A band-filling lower bound for the Kondo lattice model on the dimerized chain at n = 1

Spin-½ electrons move on an infinite one-dimensional lattice with sites A and B in each cell. Each site i also has a localized spin ½, labelled i′. Each cell's bonds, with the far end's cell offset in brackets, are of two types:
  α (strong): A–B, with t = 1
  β (weak): B–A(1), with t = 0.8
Each site has two bonds.

  H = −Σ_bonds t T_ij + Σ_sites J_K S_i·S_i′,

with T_ij = Σ_σ (c†_iσ c_jσ + h.c.), n_i = n_i↑ + n_i↓ and S_i the spin at i. Here J_K = 4. There is n = 1 electron per site, and e is the ground-state energy per site. How well does Pauli's principle for composite fermions bound e?

Bounds are rounded outwards (lower ones down, upper ones up). Gaps and percentages come from the printed numbers.

All sites are equivalent, so a ground state averaged over lattice symmetries and spin rotations has ⟨n_iσ⟩ = 1/2. Let F_i = (S_i′·σ)c_i, with σ the Pauli matrices, and y = S_i·S_i′. Summed over spin, c†F = 2y and F†F = (3/4)n_i − 2y. The mean anticommutators are 1 for c and 3/4 − 2⟨y⟩ for F, with no cross term, and ⟨y⟩ ≥ −3/4 makes the latter at most 9/4. For any μ and λ, H − (μ − 3λ/4)N is a quadratic form in (c, F), and each level ε of the hopping matrix gives it the block [[ε − μ, 1 + λ/2], [1 + λ/2, λ]]. Since 0 ≤ A†A ≤ {A, A†} for any sum A of these operators, the matching block of occupations lies between 0 and diag(1, 9/4). Its least energy f is the sum of the negative eigenvalues of that diagonal matrix times the form's block. They solve E² − τE + D = 0, with τ the product's trace and D its determinant. With both spins,
  e ≥ μ − 0.75λ + 2 avg f(ε),
where avg is the mean over the levels.

At wave number k the levels solve ε² − 1.64 − 1.6 cos k = 0. Let w sum the products of t over the walks of j steps from A to each site. By j:
    1: 1 on B; 0.8 on B(−1). Σw² = 1.64.
    2: 1.64 on A; 0.8 on A(−1), A(1). Σw² = 3.9696.
    3: 2.28 on B; 2.112 on B(−1); 0.8 on B(1); 0.64 on B(−2). Σw² = 10.708544.
    4: 3.9696 on A; 2.624 on A(−1), A(1); 0.64 on A(−2), A(2). Σw² ≈ 30.348.
    5: 6.0688 on B; 5.79968 on B(−1); 3.136 on B(1); 2.7392 on B(−2); 0.64 on B(2); 0.512 on B(−3). Σw² ≈ 88.476.
The moment M_j = avg ε^j is (−1)^j w at the start, and M_2j = Σw². So M_2 = 1.64, M_4 = 3.9696, M_6 = 10.708544 and M_8 ≈ 30.348, and odd ones vanish. Numbers marked ≈ are rounded from exact fractions, which the later steps use.

A site's |t| add up to 1.8, so x = ε/1.8 lies in [−1, 1], and any polynomial p(x) ≤ f there gives a bound. It suffices that p ≤ 0, p ≤ τ and p² − τp + D ≥ 0, which exact root isolation confirms. The mean of x^j is M_j/1.8^j.
  μ = −1.2, λ = 0.5: τ = ε + 2.325, D = 1.125ε − 2.165625, p = −0.204x² + 0.883x − 0.716, and −1.575 + 2(−0.716 − 0.204 × 41/81) gives e ≥ −3.2136.
For this choice, with each entry rounded from its exact value:
ε | τ | D | roots | f | p
−1.8 | 0.525 | −4.191 | −1.801, 2.326 | −1.801 | −1.803
−1.35 | 0.975 | −3.684 | −1.493, 2.468 | −1.493 | −1.493
−0.9 | 1.425 | −3.178 | −1.207, 2.632 | −1.207 | −1.209
−0.45 | 1.875 | −2.672 | −0.947, 2.822 | −0.947 | −0.950
0 | 2.325 | −2.166 | −0.713, 3.038 | −0.713 | −0.716
0.45 | 2.775 | −1.659 | −0.506, 3.281 | −0.506 | −0.508
0.9 | 3.225 | −1.153 | −0.325, 3.550 | −0.325 | −0.326
1.35 | 3.675 | −0.647 | −0.168, 3.843 | −0.168 | −0.169
1.8 | 4.125 | −0.141 | −0.034, 4.159 | −0.034 | −0.037

Upper bounds come from trial states. Uncorrelated sites, filled at random so as to minimize just the on-site terms, have energy −3. A Fermi sea among frozen local spins (hardly any net spin) gives e ≤ −1.58364. A matrix-product state of bond dimension 16 gives e ≤ −3.13976. A gap is the distance from a lower bound to −3.13976, relative to the energy −3 + 3.13976 = 0.13976 gained over the uncorrelated sites.

Higher degrees use longer walks:
highest degree allowed | μ | λ | lower bound | gap | seconds
2 | −1.2 | 0.5 | −3.21352 | 53% | 0.3
4 | −1.2 | 0.5 | −3.21234 | 52% | 0.2
6 | −1.2 | 0.5 | −3.21123 | 51% | 0.3
8 | −1.17 | 0.55 | −3.20770 | 49% | 0.2
12 | −1.16 | 0.55 | −3.20712 | 48% | 0.3
16 | −1.16 | 0.55 | −3.20712 | 48% | 0.3
24 | −1.17 | 0.55 | −3.20710 | 48% | 0.6

Bounding the two parts of H separately gives −1.16825 for the free band (at degree 24) and −3 for the on-site term, or −4.16825 together, a gap of 736%. The table's last row closes 93% of that. With λ = 0, which leaves out the identity for F†F, degree 24 gives −3.25727 in place of −3.20710.

Anderson's bound instead spreads one cell of H over equivalent terms of an operator h on the sites A0 B0 A1 B1, numbered from 1, and takes its lowest level over all particle numbers. Sites are named by position, so B1 is site B of cell 1. The best weights round to
  h = −(T_12 + T_34)/2 − 0.8 T_23 + 0.01(S_1·S_1′ + S_4·S_4′)/2 + 7.99(S_2·S_2′ + S_3·S_3′)/2.
With 0, 1, 2, … electrons the lowest levels are about 0.00, −3.56, −6.264, −6.273, −6.282, −6.273, −6.264, −3.56, 0.00. The proved minimum gives e ≥ −6.28166/2 = −3.14083.
Below, n varies, and new upper bounds are from mean-field states or uncorrelated sites.
n | separate parts | degree 24 | cluster | upper bound
1/4 | −1.18975 | −1.11097 | −1.05584 | −0.75000
1/2 | −2.31350 | −1.98262 | −1.94570 | −1.50000
3/4 | −3.31625 | −2.66323 | −2.61518 | −2.25000
1 | −4.16825 | −3.20710 | −3.14083 | −3.13976
The cluster beats the degree-24 bound in every row.

Result: −3.14083 ≤ e ≤ −3.13976, a gap of 0.77%. The lower bound comes from the cluster, as worked above.